Euler–Rayleigh sums for a finite-range well in three dimensions

(a) A particle in three dimensions has H = p² − λv, with ħ = 1, v = (1 − r)²/r for r < 1 and v = 0 beyond. Enclose the coupling λ₁ above which it has a negative level. Also bound the next such coupling λ₂ with the same symmetry.
(b) Enclose the coupling λ₁ above which it has a negative level with angular momentum ℓ = 1. The rest is as in (a).
(c) Enclose the coupling λ₁ above which it has a negative level with angular momentum ℓ = 2. The rest is as in (a).

Bounds are rounded outwards (lower ones down, upper ones up). Gaps and percentages come from the rounded numbers as printed.

(a) The lowest state f is radial. Here ∇²f = f″ + 2f′/r, with weight r². At zero energy f ∝ 1/r outside, so f′(1) = −f(1). The regular solution of −∇²f = λvf is Σ(−λ)ᵏfₖ, with f₀ = 1, and each rⁿ in vfₖ puts rⁿ⁺²/((n + 2)(n + 3)) into fₖ₊₁. With cₖ = fₖ(1) + fₖ′(1), Σ(−λ)ᵏcₖ is entire of order ½ and equals Π(1 − λ/λⱼ). Newton's identities give sₖ = Σλⱼ⁻ᵏ, and sₖ^(−1/k) < λ₁ < sₖ₋₁/sₖ.

Order 1:
  f₁ = r/2 − r²/3 + r³/12
  c₁ = 1 − 1 + 1/3 = 1/3
  s₁ = c₁ = 1/3
so λ₁ ≥ 3.

Order 2:
  f₂ = r²/12 − r³/9 + r⁴/16 − r⁵/60 + r⁶/504
  c₂ = 1/4 − 4/9 + 5/16 − 1/10 + 1/72 = 23/720
  s₂ = c₁s₁ − 2c₂ = 1/9 − 23/360 = 17/360
so λ₁ ≥ 4.6 and λ₁ ≤ 7.06.

Order 3:
  f₃ = r³/144 − r⁴/72 + 53r⁵/4320 − 13r⁶/2160 + 493r⁷/282240 − 13r⁸/45360 + r⁹/45360
  c₃ = 1/36 − 5/72 + 53/720 − 91/2160 + 493/35280 − 13/5040 + 1/4536 = 227/158760
  s₃ = c₁s₂ − c₂s₁ + 3c₃ = 17/1080 − 23/2160 + 227/52920 = 331/35280
so λ₁ ≥ 4.741 and λ₁ ≤ 5.034.

So 4.741 ≤ λ₁ ≤ 5.034, a gap of 6.2% of λ₁ itself. Numerically (uncertified) λ₁ ≈ 4.7638. On the same scale the lower bounds 3.000, 4.600 and 4.741 miss it by 37%, 3.4% and 0.48%, and the upper bounds 7.060 and 5.034 by 48% and 5.7%.

Removing the first term from s₂, which works best, gives λ₂ ≥ (17/360 − 1/5.034²)^(−1/2) ≥ 11.3, against about 20.3 (uncertified).

(b) Writing ψ = rYf(r), with Y a spherical harmonic, makes f a radial function in 5 dimensions, with ∇²f = f″ + 4f′/r and weight r⁴. At zero energy f ∝ 1/r³ outside, so f′(1) = −3f(1). The regular solution of −∇²f = λvf is Σ(−λ)ᵏfₖ, with f₀ = 1, and each rⁿ in vfₖ puts rⁿ⁺²/((n + 2)(n + 5)) into fₖ₊₁. With cₖ = fₖ(1) + fₖ′(1)/3, Σ(−λ)ᵏcₖ is entire of order ½ and equals Π(1 − λ/λⱼ).

Order 1:
  f₁ = r/4 − r²/5 + r³/18
  c₁ = 1/3 − 1/3 + 1/9 = 1/9
  s₁ = c₁ = 1/9
so λ₁ ≥ 9.

Order 2:
  f₂ = r²/40 − 7r³/180 + 127r⁴/5040 − 7r⁵/900 + r⁶/972
  c₂ = 1/24 − 7/90 + 127/2160 − 14/675 + 1/324 = 163/32400
  s₂ = c₁s₁ − 2c₂ = 1/81 − 163/16200 = 37/16200
so λ₁ ≥ 20.9 and λ₁ ≤ 48.7.

Order 3:
  f₃ = r³/720 − r⁴/315 + 43r⁵/13440 − 1223r⁶/680400 + 28429r⁷/47628000 − 239r⁸/2138400 + r⁹/104976
  c₃ = 1/360 − 1/135 + 43/5040 − 1223/226800 + 28429/14288400 − 239/583200 + 1/26244 = 32831/257191200
  s₃ = c₁s₂ − c₂s₁ + 3c₃ = 37/145800 − 163/291600 + 32831/85730400 = 1333/17146080
so λ₁ ≥ 23.43 and λ₁ ≤ 29.38.

So 23.43 ≤ λ₁ ≤ 29.38, a gap of 24% of λ₁ itself. Numerically (uncertified) λ₁ ≈ 24.415. On the same scale the lower bounds 9.00, 20.90 and 23.43 miss it by 63%, 14% and 4.0%, and the upper bounds 48.70 and 29.38 by 99% and 20%.

Removing the first term from s₂, which works best, gives λ₂ ≥ (37/16200 − 1/29.38²)^(−1/2) ≥ 29.8, against about 52.0 (uncertified).

(c) Writing ψ = r²Yf(r), with Y a spherical harmonic, makes f a radial function in 7 dimensions, with ∇²f = f″ + 6f′/r and weight r⁶. At zero energy f ∝ 1/r⁵ outside, so f′(1) = −5f(1). The regular solution of −∇²f = λvf is Σ(−λ)ᵏfₖ, with f₀ = 1, and each rⁿ in vfₖ puts rⁿ⁺²/((n + 2)(n + 7)) into fₖ₊₁. With cₖ = fₖ(1) + fₖ′(1)/5, Σ(−λ)ᵏcₖ is entire of order ½ and equals Π(1 − λ/λⱼ).

Order 1:
  f₁ = r/6 − r²/7 + r³/24
  c₁ = 1/5 − 1/5 + 1/15 = 1/15
  s₁ = c₁ = 1/15
so λ₁ ≥ 15.

Order 2:
  f₂ = r²/84 − 5r³/252 + 83r⁴/6048 − 19r⁵/4200 + r⁶/1584
  c₂ = 1/60 − 2/63 + 83/3360 − 19/2100 + 1/720 = 11/5600
  s₂ = c₁s₁ − 2c₂ = 1/225 − 11/2800 = 13/25200
so λ₁ ≥ 44 and λ₁ ≤ 130.

Order 3:
  f₃ = r³/2016 − 11r⁴/9072 + 79r⁵/60480 − 3917r⁶/4989600 + 38923r⁷/139708800 − 401r⁸/7207200 + r⁹/199584
  c₃ = 1/1260 − 11/5040 + 79/30240 − 3917/2268000 + 38923/58212000 − 401/2772000 + 1/71280 = 3011/87318000
  s₃ = c₁s₂ − c₂s₁ + 3c₃ = 13/378000 − 11/84000 + 3011/29106000 = 401/58212000
so λ₁ ≥ 52.5 and λ₁ ≤ 74.9.

So 52.5 ≤ λ₁ ≤ 74.9, a gap of 39% of λ₁ itself. Numerically (uncertified) λ₁ ≈ 57.43. On the same scale the lower bounds 15.0, 44.0 and 52.5 miss it by 74%, 23% and 8.6%, and the upper bounds 130.0 and 74.9 by 126% and 30%.

Removing the first term from s₃, which works best, gives λ₂ ≥ (401/58212000 − 1/74.9³)^(−1/3) ≥ 60.5, against about 97.0 (uncertified).